An electron in a layer with a Coulomb-like wall potential, a magnetic field and a Robin wall: Temple and Lehmann bounds

In effective atomic units, H = −½ d²/dz² − 0.5/z + 0.03125z² acts in the 1D continuum region 0 < z < 4, with ψ = 0 at z = 0 and ∂ψ/∂z = 0.25ψ at z = 4. A magnetic field B = 0.25 lies in the plane of the walls, and the momentum along them centres its parabola at z = 0. Enclose E, the lowest level.

Bounds, including intermediate ones, are rounded outwards (lower ones down, upper ones up). Gaps and percentages come from the printed numbers.

If E < ρ ≤ E₂, the second level, then (H − E)(H − ρ) ≥ 0. That gives Temple's E ≥ ⟨H⟩ − variance/(ρ − ⟨H⟩) whenever ⟨H⟩ < ρ. A polynomial with one node whose local energy Hψ/ψ is proved to exceed 0.469 shows that E₂ does too. Rounding down, take ρ = 0.46.

Put z = 4x and write ψ = f(x). On 0 < x < 1,
  Hf = [−x f″ − (4 − 16x³)f]/(32x).
The measure is dx, and f needs f(0) = 0 and f′(1) = f(1). The first three basis functions are
  f₁ = x,  Hf₁ = −1/8 + ½x³
  f₂ = 2x² − x³,  Hf₂ = −1/8 − (1/16)x + (1/8)x² + x⁴ − ½x⁵
  f₃ = 3x³ − 2x⁴,  Hf₃ = −(9/16)x + (3/8)x² + (1/4)x³ + (3/2)x⁵ − x⁶
i, j | ⟨fᵢ, fⱼ⟩ | ⟨fᵢ, Hfⱼ⟩ | ⟨Hfᵢ, Hfⱼ⟩
1, 1 | 1/3 | 3/80 | 9/448
1, 2 | 3/10 | 29/672 | 53/2304
2, 2 | 29/105 | 25/504 | 2927/110880
1, 3 | 4/15 | 51/1120 | 659/26880
2, 3 | 1/4 | 529/10080 | 2531/88704
3, 3 | 29/126 | 5/88 | 2159/64064

Alone, f₁ has ⟨H⟩ = 9/80 ≈ 0.1125 and variance 0.04761. Subtracting 0.04761/0.3475 ≈ 0.1370 gives E ≥ −0.025.
The 2×2 secular equation 69888ε² − 33824ε − 75 = 0 has roots −0.0022072 and 0.48619 (rounded up), so E ≤ −0.0022072. Lehmann's vector, which maximizes the Temple bound, is near
  f = 5f₁ − 4f₂ = 5x − 8x² + 4x³,
  Hf = −1/8 + (1/4)x − ½x² + (5/2)x³ − 4x⁴ + 2x⁵,
with ⟨H⟩ = 25/3792 ≈ 0.0066 and variance 0.005884. Subtracting 0.005884/0.4534 ≈ 0.0130 gives E ≥ −0.0064.
The 3×3 secular equation 162624ε³ − 350420ε² + 128609ε + 423 = 0 has roots −0.0032600, 0.47370 and 1.6844 (rounded up), so E ≤ −0.0032600. Lehmann's vector is near
  f = 17f₁ − 17f₂ + 2f₃ = 17x − 34x² + 23x³ − 4x⁴,
  Hf = −(1/16)x − (11/8)x² + 9x³ − 17x⁴ + (23/2)x⁵ − 2x⁶,
with ⟨H⟩ = −27/8327 ≈ −0.0032425 and variance 8.457e-5. Subtracting 8.457e-5/0.4632 ≈ 0.0001826 gives E ≥ −0.003426.

More polynomials close the gap, which is given relative to Δ = E₂ − E ≈ 0.473:
functions | Ritz upper | Temple with Ritz's vector | Lehmann lower | gap/Δ | seconds
1 | 0.12 | −0.03 | −0.03 | 0.32 | 0.003
2 | −0.0022 | −0.0070 | −0.0063 | 0.0087 | 0.002
3 | −0.00326 | −0.00344 | −0.00343 | 3.6e-4 | 0.003
4 | −0.00326 | −0.00344 | −0.00337 | 2.3e-4 | 0.004
6 | −0.00327363 | −0.00327405 | −0.00327383 | 4.2e-7 | 0.007
8 | −0.0032736384 | −0.0032736422 | −0.0032736404 | 4.2e-9 | 0.01

At ρ = 0.46, raising the lower bound from −0.00343 to −0.0032736404 closes 92% of the 3-function gap.

The lowest level of H + gz is concave in g, with slope ⟨z⟩. Local-energy bounds put it above −0.0012091 at g = 0.001, above −0.0053421 at g = −0.001 and below −0.0032736 at g = 0. The two chords give 2.0645 ≤ ⟨z⟩ ≤ 2.0685.